# Decoupling the two spins with squares of Cholesky vectors: one B–C σ bond and one C–N π bond of the molecule BC#N

The molecule CH₂BN (SMILES BC#N). Bond lengths in Å: B–C 1.51; C–N 1.15. We keep 4 electrons in 4 localized RHF/cc-pVDZ orbitals, and freeze the other 16. Filled in the mean field: 1 = σ(B–C), 2 = π(C–N). Empty: 3 = σ*(B–C), 4 = π*(C–N). The exchange integrals (pq|pq) listed below are rounded up, to keep the repulsion positive.

H = Σ h_pq E_pq + ½ Σ (pq|rs) (E_pq E_rs − δ_qr E_ps), where E_pq = a†_p↑ a_q↑ + a†_p↓ a_q↓. It is defined by these rounded integrals, in millihartree, with h_pq = h_qp and (pq|rs) = (qp|rs) = (rs|pq). Any others are zero.
h11 = −2213, h22 = −1761, h33 = −1068, h44 = −1437, h13 = 227, h24 = −164
(11|11) = 690, (11|22) = 376, (11|33) = 597, (11|44) = 447, (22|22) = 536, (22|33) = 338, (22|44) = 531, (33|33) = 572, (33|44) = 401, (44|44) = 565
(12|12) = 19, (13|13) = 126, (14|14) = 39, (23|23) = 9, (24|24) = 151, (34|34) = 23
(11|13) = −77, (11|24) = 117, (22|13) = −80, (22|24) = −44, (33|13) = −40, (33|24) = 101, (44|13) = −105, (44|24) = −7
(12|14) = 25, (12|23) = −10, (12|34) = −18, (13|24) = −39, (14|23) = −16, (14|34) = −27, (23|34) = 13

Proved bounds are rounded outwards, and the gaps between them come from the printed numbers. Means, estimates and other approximate numbers below are rounded one at a time, so a list of them can miss its exact total in the last digit, and one that shows as zero may just be small. The bounds and gains that are used to compare choices come from unrounded coefficients, so a proof with rounded ones can differ from them. Choices that are combined are tuned again together, so their gains do not simply add.

The aim is to bound the lowest energy E of 4 electrons from below. Every level has a state with two electrons of each spin. One spin then has 6 states, against 36 for both together. So the plan is to pay for the repulsion between opposite spins with squares, and to solve what is left for each spin exactly.

## A trial state

H is small enough to diagonalize numerically, so we use the ground state and its energy to choose a short trial state, allowing up to seven configurations and 26 determinants in all. For an upper bound, mix these configurations, where |2200⟩ means a†_1↑ a†_1↓ a†_2↑ a†_2↓ acting on the vacuum, and so on:
φ1 = |2200⟩
φ2 = |2002⟩
φ3 = |0220⟩
φ4 = |↑↑↓↓⟩ + |↑↓↑↓⟩ − 2|↑↓↓↑⟩ − 2|↓↑↑↓⟩ + |↓↑↓↑⟩ + |↓↓↑↑⟩
φ5 = |0202⟩
The determinant |2200⟩ has the energy −2·2213 − 2·1761 + 690 + 536 + 4·376 − 2·19 = −5256. By the Slater–Condon rules, the lower triangle of ⟨φi|H + 5256|φj⟩ is
φ1: 0
φ2: 151, 921
φ3: 126, 0, 2040
φ4: 234, 126, 126, 18942
φ5: 39, 19, 23, −108, 1783
Take ψ = 100 φ1 − 16 φ2 − 6 φ3 − φ4 − 2 φ5. Then ⟨ψ|H + 5256|ψ⟩ = −354630 and ⟨ψ|ψ⟩ = 10308, so E ≤ −5256 − 354630/10308 ≤ −5290.4.

## The repulsion between the spins

For one spin, let δn1 be the occupation of orbital 1 less its value in φ1, let T12 = a†_1 a_2 + a†_2 a_1, and so on, and let X_pq be δn_p for p = q and T_pq for p < q. Then
H = −1978 + H↑ + H↓ + C, with C = Σ (pq|rs) X_pq↑ X_rs↓.
Here H↑ has all the terms that act only on up electrons, along with the mean field of the down electrons in φ1, and likewise H↓. Eliminate δn4, since the δn add up to zero, and factorize C by Cholesky's method, each time taking the largest remaining diagonal element among the T that excite φ1. With the vectors rounded, and their weights lowered to keep the rest positive,
C = 150 L1↑ L1↓ + 115 L2↑ L2↓ + 38 L3↑ L3↓ + 2 L4↑ L4↓ + C′
L1 = T24 + 0.82 δn1 − 0.25 δn2 + 0.72 δn3 − 0.26 T13
L2 = T13 + 0.52 δn1 + 0.13 δn2 + 0.8 δn3
L3 = T14 + 0.64 T12 − 0.41 T23 − 0.69 T34
L4 = T23 − 0.01 T12 − 0.16 T14 + 0.86 T34
Exact elimination shows that the matrix of C′ is positive too, so C′ is a sum of more such terms.

## The plain squares

The square (L↑ + L↓)² shows that L↑ L↓ ≥ −½ L↑² − ½ L↓². Using this for every term cancels the repulsion within each spin too, and leaves each spin the one-electron operator
F = −1801.5 − 518 δn1 − 294.5 δn2 + 437 δn3 + 130 δn4 − 10 T13 − 11.5 T24
Its lowest eigenvalue, rounded down and checked in exact arithmetic, gives Onsager's bound, E ≥ −1978 − 2·1802 = −5582, which is about 291.6 below the upper bound. In φ1, each T_ia from a filled to an empty orbital has ⟨T_ia²⟩ = 1, so these squares have the mean Σ (ia|ia) = 126 + 39 + 9 + 151 = 325.

## Squares that nearly vanish

Let A be the anti-Hermitian partner of L, with a†_i a_a − a†_a a_i in place of each such T_ia, and no other terms. Then L + A annihilates φ1. For any w > 0 and any y,
w |L↑ + y A↑ + L↓/4w|² = ½ L↑ L↓ + w |L↑ + y A↑|² + L↓²/16w,
where |B|² = B†B, and the same square with the spins exchanged pays for the other half. The plain square has w = ¼ and y = 0. With y near 1, a larger w lowers φ1 less, but lowers the state that L excites more. Suppose that L has the weight K, and that the state excited by its first T lies Δ above φ1 in F. If nothing else mattered, the best values would be w = √(Δ² + K²)/4K and y = Δ/√(Δ² + K²), and would raise the bound by K + Δ − √(Δ² + K²).

That estimate takes each vector alone, and ignores all other states and terms. The last column is what each really adds to those above it, with every w and y tuned (computed, not proved).

| vector | K | Δ | estimated w | estimated gain | computed gain |
| --- | --- | --- | --- | --- | --- |
| L1 | 150 | 424.5 | 0.8 | 124.3 | 130.1 |
| L2 | 115 | 955 | 2.1 | 108.1 | 102.2 |
| L3 | 38 | 648 | 4.3 | 36.9 | 38.9 |
| L4 | 2 | 731.5 | 91.4 | 2.0 | 2.4 |

Treat L1, L2, L3 and L4, and keep the plain squares for the rest. Each spin is then left with the matrix F − Σ K (w |L + y A|² + L²/16w − ½ L²). Rounding can spoil the best w and y, so for a proof we tune them three times, with different safety margins, and keep the best rounded set.
Tuning gives (w, y) = (0.65, 0.9) for L1, (w, y) = (1.65, 0.98) for L2, (w, y) = (1.11, 1.04) for L3 and (w, y) = (1.9, 1.18) for L4. With one spin's occupations written in a row, the diagonal elements of its matrix are then about
1100: −1664, 1010: −1218, 0110: −1533, 1001: −1640, 0101: −1395, 0011: −1631
Its lowest eigenvector has a weight of about 0.97 on the mean field, and its lowest eigenvalue is at least −1665.2. So E ≥ −1978 − 2·1665.2 = −5308.4.

The lower bound is at most 18.0 below the upper bound. Evaluating each nonnegative part in ψ shows where that slack lies.

| part | slack |
| --- | --- |
| the squares for L1 | 2.2 |
| the squares for L2 | 1.9 |
| the squares for L3 | 4.8 |
| the squares for L4 | 0.5 |
| the plain squares for the rest of C | 5.1 |
| each spin's matrix, above its lowest eigenvalue | 3.4 |
| rounding of the total and of the rows above | 0.1 |

We also tried measuring each X in the squares from a new centre, found by a numerical search. A proof with the new centres raises the bound by only about 1.8, so keep the simpler one.

## Result

So −5308.4 ≤ E ≤ −5290.4 is proved for this Hamiltonian. The window is 18.0 millihartree wide, against the 34.4 by which the upper bound lies below the mean-field determinant. Diagonalizing in floating point gives E ≈ −5291.0, which isn't part of the proof.

# The same method for one B–C σ bond and one C–N π bond of the molecule BC#N with its B–C bond stretched to 2.15 Å

The molecule CH₂BN (SMILES BC#N), with its B–C bond stretched from 1.51 to 2.15 Å. Bond lengths in Å: C–N 1.15. We keep 4 electrons in 4 localized RHF/cc-pVDZ orbitals, and freeze the other 16. Filled in the mean field: 1 = σ(B–C), 2 = π(C–N). Empty: 3 = σ*(B–C), 4 = π*(C–N). The exchange integrals (pq|pq) listed below are rounded up, to keep the repulsion positive.

H = Σ h_pq E_pq + ½ Σ (pq|rs) (E_pq E_rs − δ_qr E_ps), where E_pq = a†_p↑ a_q↑ + a†_p↓ a_q↓. It is defined by these rounded integrals, in millihartree, with h_pq = h_qp and (pq|rs) = (qp|rs) = (rs|pq). Any others are zero.
h11 = −1836, h22 = −1669, h33 = −1181, h44 = −1337, h13 = 257, h24 = −139
(11|11) = 563, (11|22) = 354, (11|33) = 474, (11|44) = 406, (22|22) = 530, (22|33) = 284, (22|44) = 527, (33|33) = 502, (33|44) = 322, (44|44) = 559
(12|12) = 20, (13|13) = 122, (14|14) = 41, (23|23) = 8, (24|24) = 151, (34|34) = 18
(11|13) = −87, (11|24) = 104, (22|13) = −91, (22|24) = −42, (33|13) = 8, (33|24) = 75, (44|13) = −112, (44|24) = −18
(12|14) = 27, (12|23) = −11, (12|34) = −17, (13|24) = −39, (14|23) = −15, (14|34) = −25, (23|34) = 10

The aim is to bound the lowest energy E of 4 electrons from below. Every level has a state with two electrons of each spin. One spin then has 6 states, against 36 for both together.

## A trial state

H is small enough to diagonalize numerically, so we use the ground state and its energy to choose a short trial state, allowing up to seven configurations and 26 determinants in all. For an upper bound, mix these configurations, where |↑2↓0⟩ means a†_1↑ a†_2↑ a†_2↓ a†_3↓ acting on the vacuum, and so on:
φ1 = |2200⟩
φ2 = |2002⟩
φ3 = |0220⟩
φ4 = |↑↓↑↓⟩ − |↑↓↓↑⟩ − |↓↑↑↓⟩ + |↓↑↓↑⟩
φ5 = |0022⟩
φ6 = |0202⟩
φ7 = |↑2↓0⟩ − |↓2↑0⟩
The determinant |2200⟩ has the energy −2·1836 − 2·1669 + 563 + 530 + 4·354 − 2·20 = −4541. By the Slater–Condon rules, the lower triangle of ⟨φi|H + 4541|φj⟩ is
φ1: 0
φ2: 151, 859
φ3: 122, 0, 993
φ4: 108, 10, 10, 3048
φ5: 0, 122, 151, 108, 1818
φ6: 41, 20, 18, −38, 8, 1424
φ7: −2, 0, 188, 92, 0, −50, 1120
Take ψ = 100 φ1 − 17 φ2 − 12 φ3 − 3 φ4 + 2 φ5 − 2 φ6 + 2 φ7. Then ⟨ψ|H + 4541|ψ⟩ = −475201 and ⟨ψ|ψ⟩ = 10485, so E ≤ −4541 − 475201/10485 ≤ −4586.3.

## The repulsion between the spins

For one spin, let δn1 be the occupation of orbital 1 less its value in φ1, let T12 = a†_1 a_2 + a†_2 a_1, and so on, and let X_pq be δn_p for p = q and T_pq for p < q. Then
H = −1801 + H↑ + H↓ + C, with C = Σ (pq|rs) X_pq↑ X_rs↓.
Eliminate δn4, since the δn add up to zero, and factorize C by Cholesky's method, each time taking the largest remaining diagonal element among the T that excite φ1. With the vectors rounded, and their weights lowered to keep the rest positive,
C = 150 L1↑ L1↓ + 111 L2↑ L2↓ + 40 L3↑ L3↓ + 2 L4↑ L4↓ + C′
L1 = T24 + 0.81 δn1 − 0.16 δn2 + 0.62 δn3 − 0.26 T13
L2 = T13 + 0.51 δn1 + 0.13 δn2 + 1.29 δn3
L3 = T14 + 0.66 T12 − 0.37 T23 − 0.61 T34
L4 = T23 − 0.49 T12 − 0.08 T14 + 0.39 T34
Exact elimination shows that the matrix of C′ is positive too, so C′ is a sum of more such terms.

## The plain squares

The square (L↑ + L↓)² shows that L↑ L↓ ≥ −½ L↑² − ½ L↓². Using this for every term cancels the repulsion within each spin too, and leaves each spin the one-electron operator
F = −1531 − 375 δn1 − 255.5 δn2 + 10 δn3 + 144.5 δn4 − 41.5 T13 − 3.5 T24
Its lowest eigenvalue, rounded down and checked in exact arithmetic, gives Onsager's bound, E ≥ −1801 − 2·1535.5 = −4872, which is about 285.7 below the upper bound. In φ1, each T_ia from a filled to an empty orbital has ⟨T_ia²⟩ = 1, so these squares have the mean Σ (ia|ia) = 122 + 41 + 8 + 151 = 322.

## Squares that nearly vanish

The last column is what each really adds to those above it, with every w and y tuned (computed, not proved).

| vector | K | Δ | estimated w | estimated gain | computed gain |
| --- | --- | --- | --- | --- | --- |
| L1 | 150 | 400 | 0.7 | 122.8 | 122.2 |
| L2 | 111 | 385 | 0.9 | 95.3 | 93.6 |
| L3 | 40 | 519.5 | 3.3 | 38.5 | 37.0 |
| L4 | 2 | 265.5 | 33.2 | 2.0 | 1.8 |

Treat L1, L2, L3 and L4, and keep the plain squares for the rest.
Tuning gives (w, y) = (0.64, 0.84) for L1, (w, y) = (0.54, 1.03) for L2, (w, y) = (0.84, 1.05) for L3 and (w, y) = (1.23, 1.07) for L4. With one spin's occupations written in a row, the diagonal elements of its matrix are then about
1100: −1406, 1010: −1334, 0110: −1336, 1001: −1364, 0101: −1174, 0011: −1391
Its lowest eigenvector has a weight of about 0.96 on the mean field, and its lowest eigenvalue is at least −1408.4. So E ≥ −1801 − 2·1408.4 = −4617.8.

The lower bound is at most 31.5 below the upper bound.

| part | slack |
| --- | --- |
| the squares for L1 | 3.1 |
| the squares for L2 | 9.6 |
| the squares for L3 | 5.4 |
| the squares for L4 | 0.3 |
| the plain squares for the rest of C | 6.1 |
| each spin's matrix, above its lowest eigenvalue | 7.0 |

## Recentring

Each spin can now move away from the mean field without paying for the repulsion between the two spins' displacements. To make it pay, measure each X from a new centre x. Then
C = Σ (pq|rs) [(X↑ − x)_pq (X↓ − x)_rs + x_pq (X↑ + X↓ − x)_rs].
Treat the first term as before, with the same A, and give each spin its own linear term and half of the constant. The best centres are the means of the X in the lowest state, or mixture of states, that results.

In the present eigenvector, the largest means are about −0.04 for δn1, 0.34 for T13 and −0.06 for T24. A numerical search leads to the centres −0.04 for δn1, −0.04 for δn2, 0.04 for δn3, 0.04 for δn4, 0.03 for T13 and 0.02 for T24.
Tuning gives (w, y) = (0.65, 0.84) for L1, (w, y) = (0.67, 0.93) for L2, (w, y) = (0.79, 1.08) for L3 and (w, y) = (0.78, 0.98) for L4. With one spin's occupations written in a row, the diagonal elements of its matrix are then about
1100: −1405, 1010: −1319, 0110: −1355, 1001: −1365, 0101: −1183, 0011: −1404
Its lowest eigenvector has a weight of about 0.96 on the mean field, and its lowest eigenvalue is at least −1405.1. So E ≥ −1801 − 2·1405.1 = −4611.2.

The lower bound is at most 24.9 below the upper bound.

| part | slack |
| --- | --- |
| the squares for L1 | 3.2 |
| the squares for L2 | 6.2 |
| the squares for L3 | 5.9 |
| the squares for L4 | 0.3 |
| the plain squares for the rest of C | 6.1 |
| each spin's matrix, above its lowest eigenvalue | 3.1 |
| rounding of the total and of the rows above | 0.1 |

## Result

So −4611.2 ≤ E ≤ −4586.3 is proved for this Hamiltonian. The window is 24.9 millihartree wide, against the 45.3 by which the upper bound lies below the mean-field determinant. Diagonalizing in floating point gives E ≈ −4586.9, which isn't part of the proof.

# The same method for one B–C σ bond and one C–N π bond of the molecule BC#N with its B–C bond stretched to 3.20 Å

The molecule CH₂BN (SMILES BC#N), with its B–C bond stretched from 1.51 to 3.20 Å. Bond lengths in Å: C–N 1.15. We keep 4 electrons in 4 localized RHF/cc-pVDZ orbitals, and freeze the other 16. Filled in the mean field: 1 = σ(B–C), 2 = π(C–N). Empty: 3 = σ*(B–C), 4 = π*(C–N). The exchange integrals (pq|pq) listed below are rounded up, to keep the repulsion positive.

H = Σ h_pq E_pq + ½ Σ (pq|rs) (E_pq E_rs − δ_qr E_ps), where E_pq = a†_p↑ a_q↑ + a†_p↓ a_q↓. It is defined by these rounded integrals, in millihartree, with h_pq = h_qp and (pq|rs) = (qp|rs) = (rs|pq). Any others are zero.
h11 = −1630, h22 = −1593, h33 = −958, h44 = −1263, h13 = 275, h24 = −125
(11|11) = 512, (11|22) = 349, (11|33) = 318, (11|44) = 404, (22|22) = 529, (22|33) = 201, (22|44) = 522, (33|33) = 446, (33|44) = 224, (44|44) = 554
(12|12) = 23, (13|13) = 88, (14|14) = 47, (23|23) = 4, (24|24) = 148, (34|34) = 10
(11|13) = −110, (11|24) = 101, (22|13) = −86, (22|24) = −45, (33|13) = 49, (33|24) = 40, (44|13) = −107, (44|24) = −16
(12|14) = 31, (12|23) = −8, (12|34) = −13, (13|24) = −35, (14|23) = −12, (14|34) = −20, (23|34) = 5

The aim is to bound the lowest energy E of 4 electrons from below. Every level has a state with two electrons of each spin. One spin then has 6 states, against 36 for both together.

## A trial state

H is small enough to diagonalize numerically, so we use the ground state and its energy to choose a short trial state, allowing up to seven configurations and 26 determinants in all. For an upper bound, mix these configurations, where |↑2↓0⟩ means a†_1↑ a†_2↑ a†_2↓ a†_3↓ acting on the vacuum, and so on:
φ1 = |2200⟩
φ2 = |2002⟩
φ3 = |0220⟩
φ4 = |↑↓↑↓⟩ − |↑↓↓↑⟩ − |↓↑↑↓⟩ + |↓↑↓↑⟩
φ5 = |↑2↓0⟩ − |↓2↑0⟩
φ6 = |0202⟩
φ7 = |0022⟩
The determinant |2200⟩ has the energy −2·1630 − 2·1593 + 512 + 529 + 4·349 − 2·23 = −4055. By the Slater–Condon rules, the lower triangle of ⟨φi|H + 4055|φj⟩ is
φ1: 0
φ2: 148, 857
φ3: 88, 0, 724
φ4: 94, 18, 18, 2074
φ5: 2, 0, 320, 172, 578
φ6: 47, 23, 10, −28, −40, 1218
φ7: 0, 88, 148, 94, 0, 4, 1489
Take ψ = 100 φ1 − 17 φ2 − 15 φ3 − 5 φ4 + 8 φ5 − 3 φ6 + 3 φ7. Then ⟨ψ|H + 4055|ψ⟩ = −468084 and ⟨ψ|ψ⟩ = 10760, so E ≤ −4055 − 468084/10760 ≤ −4098.5.

## The repulsion between the spins

For one spin, let δn1 be the occupation of orbital 1 less its value in φ1, let T12 = a†_1 a_2 + a†_2 a_1, and so on, and let X_pq be δn_p for p = q and T_pq for p < q. Then
H = −1739 + H↑ + H↓ + C, with C = Σ (pq|rs) X_pq↑ X_rs↓.
Eliminate δn4, since the δn add up to zero, and factorize C by Cholesky's method, each time taking the largest remaining diagonal element among the T that excite φ1. Stop when that element is 2 millihartree or less. With the vectors rounded, and their weights lowered to keep the rest positive,
C = 147 L1↑ L1↓ + 79 L2↑ L2↓ + 46 L3↑ L3↓ + C′
L1 = T24 + 0.79 δn1 − 0.2 δn2 + 0.38 δn3 − 0.24 T13
L2 = T13 + 0.31 δn1 + 0.18 δn2 + 2.13 δn3
L3 = T14 + 0.66 T12 − 0.26 T23 − 0.43 T34
Exact elimination shows that the matrix of C′ is positive too, so C′ is a sum of more such terms.

## The plain squares

The square (L↑ + L↓)² shows that L↑ L↓ ≥ −½ L↑² − ½ L↓². Using this for every term cancels the repulsion within each spin too, and leaves each spin the one-electron operator
F = −1301.5 − 243 δn1 − 189 δn2 − 194 δn3 + 209.5 δn4 − 72.5 T13 − 0.5 T24
Its lowest eigenvalue, rounded down and checked in exact arithmetic, gives Onsager's bound, E ≥ −1739 − 2·1353.6 = −4446.2, which is about 347.7 below the upper bound. In φ1, each T_ia from a filled to an empty orbital has ⟨T_ia²⟩ = 1, so these squares have the mean Σ (ia|ia) = 88 + 47 + 4 + 148 = 287.

## Squares that nearly vanish

The last column is what each really adds to those above it, with every w and y tuned (computed, not proved).

| vector | K | Δ | estimated w | estimated gain | computed gain |
| --- | --- | --- | --- | --- | --- |
| L1 | 147 | 398.5 | 0.7 | 120.8 | 92.4 |
| L2 | 79 | 49 | 0.3 | 35.0 | 1.6 |
| L3 | 46 | 452.5 | 2.5 | 43.7 | 21.6 |

Treat L1 and L3, and keep the plain squares for the rest.
Tuning gives (w, y) = (0.38, 0.93) for L1 and (w, y) = (0.36, 0.85) for L3. With one spin's occupations written in a row, the diagonal elements of its matrix are then about
1100: −1234, 1010: −1298, 0110: −1215, 1001: −1060, 0101: −895, 0011: −1067
Its lowest eigenvector has a weight of about 0.00 on the mean field, and its lowest eigenvalue is at least −1298. So E ≥ −1739 − 2·1298 = −4335.

The lower bound is at most 236.5 below the upper bound.

| part | slack |
| --- | --- |
| the squares for L1 | 12.6 |
| the squares for L3 | 12.3 |
| the plain squares for the rest of C | 89.8 |
| each spin's matrix, above its lowest eigenvalue | 121.9 |
| rounding of the total and of the rows above | −0.1 |

## Recentring

Each spin can now move away from the mean field without paying for the repulsion between the two spins' displacements. To make it pay, measure each X from a new centre x.

In the present eigenvector, the largest means are about −1.00 for δn2 and 1.00 for δn3. With every vector treated, and the centres tuned to suit, going back to the plain square would lose about 60.5 for L2 (computed, not proved). So treat L2 too. For that choice, a numerical search leads to the centres −0.11 for δn1, −0.09 for δn2, 0.17 for δn3, 0.03 for δn4 and −0.04 for T13.
Tuning gives (w, y) = (0.58, 0.81) for L1, (w, y) = (0.33, 0.67) for L2 and (w, y) = (0.76, 1.09) for L3. With one spin's occupations written in a row, the diagonal elements of its matrix are then about
1100: −1210, 1010: −1207, 0110: −1195, 1001: −1118, 0101: −1047, 0011: −1201
Its lowest eigenvector has a weight of about 0.90 on the mean field, and its lowest eigenvalue is at least −1209.9. So E ≥ −1739 − 2·1209.9 = −4158.8.

The lower bound is at most 60.3 below the upper bound.

| part | slack |
| --- | --- |
| the squares for L1 | 6.7 |
| the squares for L2 | 32.7 |
| the squares for L3 | 5.9 |
| the plain squares for the rest of C | 9.6 |
| each spin's matrix, above its lowest eigenvalue | 5.3 |
| rounding of the total and of the rows above | 0.1 |

## Result

So −4158.8 ≤ E ≤ −4098.5 is proved for this Hamiltonian. The window is 60.3 millihartree wide, against the 43.5 by which the upper bound lies below the mean-field determinant. Diagonalizing in floating point gives E ≈ −4100.4, which isn't part of the proof.

# The same method for 4 electrons in 4 orbitals of nitrous oxide with its N1–N2–O angle at 105°

Nitrous oxide (N₂O, SMILES [N-]=[N+]=O, with its heavy atoms numbered from the left), with its N1–N2–O angle set to 105°. Bond lengths in Å: N1–N2 1.11; N2–O 1.15. We keep 4 electrons in 4 localized RHF/cc-pVDZ orbitals, and freeze the other 18. Filled in the mean field: 1 = σ(N1–N2), 2 = π(N1–N2). Empty: 3 = π*(N1–N2–O), 4 = σ*(N1–N2). The exchange integrals (pq|pq) listed below are rounded up, to keep the repulsion positive.

H = Σ h_pq E_pq + ½ Σ (pq|rs) (E_pq E_rs − δ_qr E_ps), where E_pq = a†_p↑ a_q↑ + a†_p↓ a_q↓. It is defined by these rounded integrals, in units of 10 millihartree, with h_pq = h_qp and (pq|rs) = (qp|rs) = (rs|pq). Any others are zero.
h11 = −367, h22 = −250, h33 = −182, h44 = −165, h14 = −10, h23 = −8
(11|11) = 97, (11|22) = 66, (11|33) = 59, (11|44) = 83, (22|22) = 62, (22|33) = 50, (22|44) = 62, (33|33) = 58, (33|44) = 58, (44|44) = 78
(12|12) = 9, (13|13) = 3, (14|14) = 18, (23|23) = 13, (24|24) = 4, (34|34) = 4
(22|14) = 6, (22|23) = 7, (33|14) = −6, (33|23) = −6, (44|14) = −1
(12|13) = −1, (12|24) = 2, (12|34) = 5, (13|24) = 2, (13|34) = −1, (14|23) = 11

The aim is to bound the lowest energy E of 4 electrons from below. Every level has a state with two electrons of each spin. One spin then has 6 states, against 36 for both together.

## A trial state

H is small enough to diagonalize numerically, so we use the ground state and its energy to choose a short trial state, allowing up to seven configurations and 26 determinants in all. For an upper bound, mix these configurations, where |2↑↓0⟩ means a†_1↑ a†_1↓ a†_2↑ a†_3↓ acting on the vacuum, and so on:
φ1 = |2200⟩
φ2 = |2020⟩
φ3 = |↑↑↓↓⟩ − 2|↑↓↑↓⟩ + |↑↓↓↑⟩ + |↓↑↑↓⟩ − 2|↓↑↓↑⟩ + |↓↓↑↑⟩
φ4 = |0202⟩
φ5 = |2↑↓0⟩ − |2↓↑0⟩
φ6 = |2002⟩
φ7 = |↑02↓⟩ − |↓02↑⟩
The determinant |2200⟩ has the energy −2·367 − 2·250 + 97 + 62 + 4·66 − 2·9 = −829. By the Slater–Condon rules, the lower triangle of ⟨φi|H + 829|φj⟩ is
φ1: 0
φ2: 13, 116
φ3: 66, 36, 3096
φ4: 18, 0, 36, 379
φ5: 0, −26, −72, 0, 122
φ6: 4, 4, −30, 9, 0, 236
φ7: 0, −42, −84, 0, 40, 2, 638
Take ψ = 100 φ1 − 11 φ2 − 2 φ3 − 4 φ4 − 3 φ5 − 2 φ6 − φ7. Then ⟨ψ|H + 829|ψ⟩ = −37188 and ⟨ψ|ψ⟩ = 10209, so E ≤ −829 − 37188/10209 ≤ −832.64.

## The repulsion between the spins

For one spin, let δn1 be the occupation of orbital 1 less its value in φ1, let T12 = a†_1 a_2 + a†_2 a_1, and so on, and let X_pq be δn_p for p = q and T_pq for p < q. Then
H = −291 + H↑ + H↓ + C, with C = Σ (pq|rs) X_pq↑ X_rs↓.
Eliminate δn4, since the δn add up to zero, and factorize C by Cholesky's method, each time taking the largest remaining diagonal element among the T that excite φ1. With the vectors rounded, and their weights lowered to keep the rest positive,
C = 17.9 L1↑ L1↓ + 6.3 L2↑ L2↓ + 3.9 L3↑ L3↓ + 2 L4↑ L4↓ + C′
L1 = T14 + 0.06 δn1 + 0.39 δn2 − 0.28 δn3 + 0.61 T23
L2 = T23 − 0.1 δn1 + 0.43 δn2 − 0.46 δn3 + 0.01 T14
L3 = T24 + 0.5 T12 + 0.5 T13
L4 = T13 − 0.98 T12 + 0.02 T24 − 0.49 T34
Exact elimination shows that the matrix of C′ is positive too, so C′ is a sum of more such terms.

## The plain squares

The square (L↑ + L↓)² shows that L↑ L↓ ≥ −½ L↑² − ½ L↓². Using this for every term cancels the repulsion within each spin too, and leaves each spin the one-electron operator
F = −288 − 104.5 δn1 − 38 δn2 − 3 δn3 + 73 δn4 + 2 T14 + 6 T23
Its lowest eigenvalue, rounded down and checked in exact arithmetic, gives Onsager's bound, E ≥ −291 − 2·289.03 = −869.06, which is about 36.42 below the upper bound. In φ1, each T_ia from a filled to an empty orbital has ⟨T_ia²⟩ = 1, so these squares have the mean Σ (ia|ia) = 3 + 18 + 13 + 4 = 38.

## Squares that nearly vanish

The last column is what each really adds to those above it, with every w and y tuned (computed, not proved).

| vector | K | Δ | estimated w | estimated gain | computed gain |
| --- | --- | --- | --- | --- | --- |
| L1 | 17.9 | 177.5 | 2.5 | 17.00 | 19.88 |
| L2 | 6.3 | 35 | 1.4 | 5.74 | 4.85 |
| L3 | 3.9 | 111 | 7.1 | 3.83 | 4.66 |
| L4 | 2 | 101.5 | 12.7 | 1.98 | 0.57 |

Treat L1, L2, L3 and L4, and keep the plain squares for the rest.
Tuning gives (w, y) = (0.58, 0.95) for L1, (w, y) = (0.41, 1.03) for L2, (w, y) = (1.48, 1.15) for L3 and (w, y) = (0.79, 0.63) for L4. With one spin's occupations written in a row, the diagonal elements of its matrix are then about
1100: −273.5, 1010: −270.2, 0110: −196.7, 1001: −203.3, 0101: −140.1, 0011: −165.0
Its lowest eigenvector has a weight of about 0.84 on the mean field, and its lowest eigenvalue is at least −274.05. So E ≥ −291 − 2·274.05 = −839.1.

The lower bound is at most 6.46 below the upper bound.

| part | slack |
| --- | --- |
| the squares for L1 | 2.15 |
| the squares for L2 | 1.05 |
| the squares for L3 | 0.46 |
| the squares for L4 | 0.70 |
| the plain squares for the rest of C | 0.58 |
| each spin's matrix, above its lowest eigenvalue | 1.52 |

## Recentring

Each spin can now move away from the mean field without paying for the repulsion between the two spins' displacements. To make it pay, measure each X from a new centre x.

In the present eigenvector, the largest means are about −0.16 for δn2, 0.16 for δn3 and −0.72 for T23. A numerical search leads to the centres −0.07 for δn2, 0.07 for δn3, 0.02 for T14 and −0.01 for T23.
Tuning gives (w, y) = (0.71, 0.89) for L1, (w, y) = (0.46, 0.87) for L2, (w, y) = (1.91, 1.05) for L3 and (w, y) = (0.93, 0.99) for L4. With one spin's occupations written in a row, the diagonal elements of its matrix are then about
1100: −272.8, 1010: −270.4, 0110: −199.8, 1001: −207.6, 0101: −145.9, 0011: −178.9
Its lowest eigenvector has a weight of about 0.19 on the mean field, and its lowest eigenvalue is at least −272.98. So E ≥ −291 − 2·272.98 = −836.96.

The lower bound is at most 4.32 below the upper bound.

| part | slack |
| --- | --- |
| the squares for L1 | 1.57 |
| the squares for L2 | 0.89 |
| the squares for L3 | 0.24 |
| the squares for L4 | 0.30 |
| the plain squares for the rest of C | 0.61 |
| each spin's matrix, above its lowest eigenvalue | 0.71 |

## Result

So −836.96 ≤ E ≤ −832.64 is proved for this Hamiltonian. The window is 4.32 wide (about 43 millihartree), against the 3.64 by which the upper bound lies below the mean-field determinant. Diagonalizing in floating point gives E ≈ −832.77, which isn't part of the proof.